³⁴Cl in the d5/2–s1/2–d3/2 shell model with a quadrupole force, spin 2

³⁴Cl is modelled as nine protons and nine neutrons outside an inert ¹⁶O core, in the finite basis of the orbits 0d5/2, 1s1/2 and 0d3/2 at ε = 0, 0.9 and 5.1 MeV. They interact only through the force −0.4 MeV·(r₁r₂/b²)² P₂(cos θ₁₂) between distinct nucleons, for oscillator orbitals of length b. Bound E, the lowest of the 1,084 levels with spin I = 2.

After allowing for any numerical error, bounds are rounded outwards (lower ones down, upper ones up). Gaps come from the printed numbers.

Diagonal elements of the interaction V, in MeV:
d5/2–d5/2, J = 0…5: −1.12, −0.74, −0.11, 0.46, 0.56, −0.40
d5/2–s1/2, J = 2, 3: 0.16, −0.80 (T = 0) and −0.16, 0.80 (T = 1)
d5/2–d3/2, J = 1…4: −0.87, 0.30, 0.43, −0.40 (T = 0) and −0.70, −0.08, 0.80, −0.16 (T = 1)
s1/2–s1/2, J = 0, 1: 0, 0
s1/2–d3/2, J = 1, 2: −0.80, −0.16 (T = 0) and 0.80, 0.16 (T = 1)
d3/2–d3/2, J = 0…3: −0.98, −0.20, 0.59, −0.20
Between J = 0 pairs in d5/2, s1/2, d3/2, V ≈ [−1.12, −1.39, −0.34; −1.39, 0, −1.13; −0.34, −1.13, −0.98].

Average over all determinants of protons (d5/2)⁶ (s1/2)² (d3/2)¹, neutrons (d5/2)⁶ (s1/2)² (d3/2)¹. Pair counts times means of the unrounded V, isospin 0 then 1, are 21·(−0.160) + 45·0.224 for d5/2–d5/2, 12·(−0.400) + 36·0.400 for d5/2–s1/2, 6·(−0.070) + 18·0.070 for d5/2–d3/2, 2·(−0.400) + 6·0.400 for s1/2–d3/2 and (5/8)·(−0.196) + (3/8)·0.327 for d3/2–d3/2, with a mean of 0 for the other 6 pairs. With Σε = 13.8, this centroid, taken without regard to spin, is 32.56.

H is the sum over 153 pairs of V + (ε₁ + ε₂)/17, whose lowest eigenvalues, with their (J, T), are at least −2.452 (0, 1), −2.435 (1, 0), −1.773 (3, 0), −1.668 (2, 1), −1.596 (2, 0), −1.486 (1, 0) and −0.522 (2, 1). So E ≥ 153·(−2.452) ≥ −375.16. By Yang's bound one pair state holds at most 18·8/(2·24) = 3 pairs, so filling the multiplets gives E ≥ 9·(−2.452) + 9·(−2.435) + 21·(−1.773) + 45·(−1.668) + 15·(−1.596) + 9·(−1.486) + 45·(−0.522) ≥ −217.08.

Minimizing ⟨H⟩ over two-body density matrices that obey necessary conditions gives a lower bound. Coupled to good angular momentum, the matrix has 63 entries, with ⟨I²⟩ = 6 (which fixes the spin only on average). D, Q and G require ⟨O†O⟩ ≥ 0 for O = aa, a†a† and a†a, and T1 and T2 require ⟨O†O + OO†⟩ ≥ 0 for a†a†a† and a†a†a, in blocks labelled by the rank and isospin of O. Where a row's optimum clearly violates a block not yet imposed, one is named.
conditions | blocks, largest size | E ≥ | gap | violated eigenvalue | time
D | 10, 5 | −289.02 | 8883% | G(0, 1): −18 | 30 ms
DQ | 20, 5 | 14.31 | 410% | G(0, 1): −1.8 | 60 ms
DG | 22, 8 | 13.33 | 437% | Q(1, 0): −0.29 | 90 ms
DQG | 32, 8 | 25.24 | 104% | T2(3/2, 1/2): −0.11 | 0.1 s
+T1 | 45, 22 | 25.30 | 103% | T2(1/2, 1/2): −0.073 | 0.2 s
+T2 | 60, 66 | 26.48 | 70% | – | 1 s
From above, diagonalization (5,052 states, 1 s) gives 28.98. So 26.48 ≤ E ≤ 28.98 MeV, with the lower bound from the +T2 row, whose own certificate isn't printed. Gaps to that upper bound are shares of 3.58 MeV, the trial state's gain below the centroid.

In the trial state, the DQG certificate's squares make up its gap of 3.74 MeV (G 62%, Q 38%). Of its 12 G blocks, these matter most. Listed, from unrounded values, are the lowest eigenvalue at the DQ optimum, the MeV lost if the block is dropped, its squares' value in the trial state, and the main transitions in its leading square.
block | eigenvalue | loss | value | transitions
(0, 1) | −1.79 | 3.9 | 0.001 | 47% d5/2→d5/2, 35% d3/2→d3/2, 18% s1/2→s1/2
(1, 0) | −0.42 | 2.6 | 0.59 | 72% d3/2→d5/2, 15% d3/2→d3/2, 8% s1/2→s1/2
(1, 1) | −1.02 | 1.8 | 1.41 | 60% d3/2→d5/2, 17% d5/2→d5/2, 14% s1/2→s1/2
(2, 0) | −0.13 | 0.64 | 0.26 | 52% d3/2→d5/2, 16% s1/2→d3/2, 12% d3/2→s1/2
(2, 1) | −0.88 | 0.040 | 0.06 | 36% s1/2→d5/2, 35% d3/2→d5/2, 24% d3/2→s1/2

The orbits' occupations (uncertified), and the number of pairs in the fullest J = 0 isotriplet:
optimum | d5/2 | s1/2 | d3/2 | pairs
DQ | 11.54 | 2.46 | 4.00 | 2.77
DQG | 10.91 | 2.76 | 4.33 | 3.03
+T1 | 10.88 | 2.83 | 4.29 | 3.19
+T2 | 10.82 | 3.08 | 4.10 | 2.54
diagonalization | 11.07 | 2.87 | 4.05 | 2.57

With ⟨H⟩ ≤ 28.98 added, the last rung proves that the lowest state has, on average, 9.44 to 11.96 nucleons in d5/2, 1.36 to 3.93 in s1/2 and 2.31 to 5.90 in d3/2. So s1/2 holds at least 0.07 fewer than the 4 of simple filling.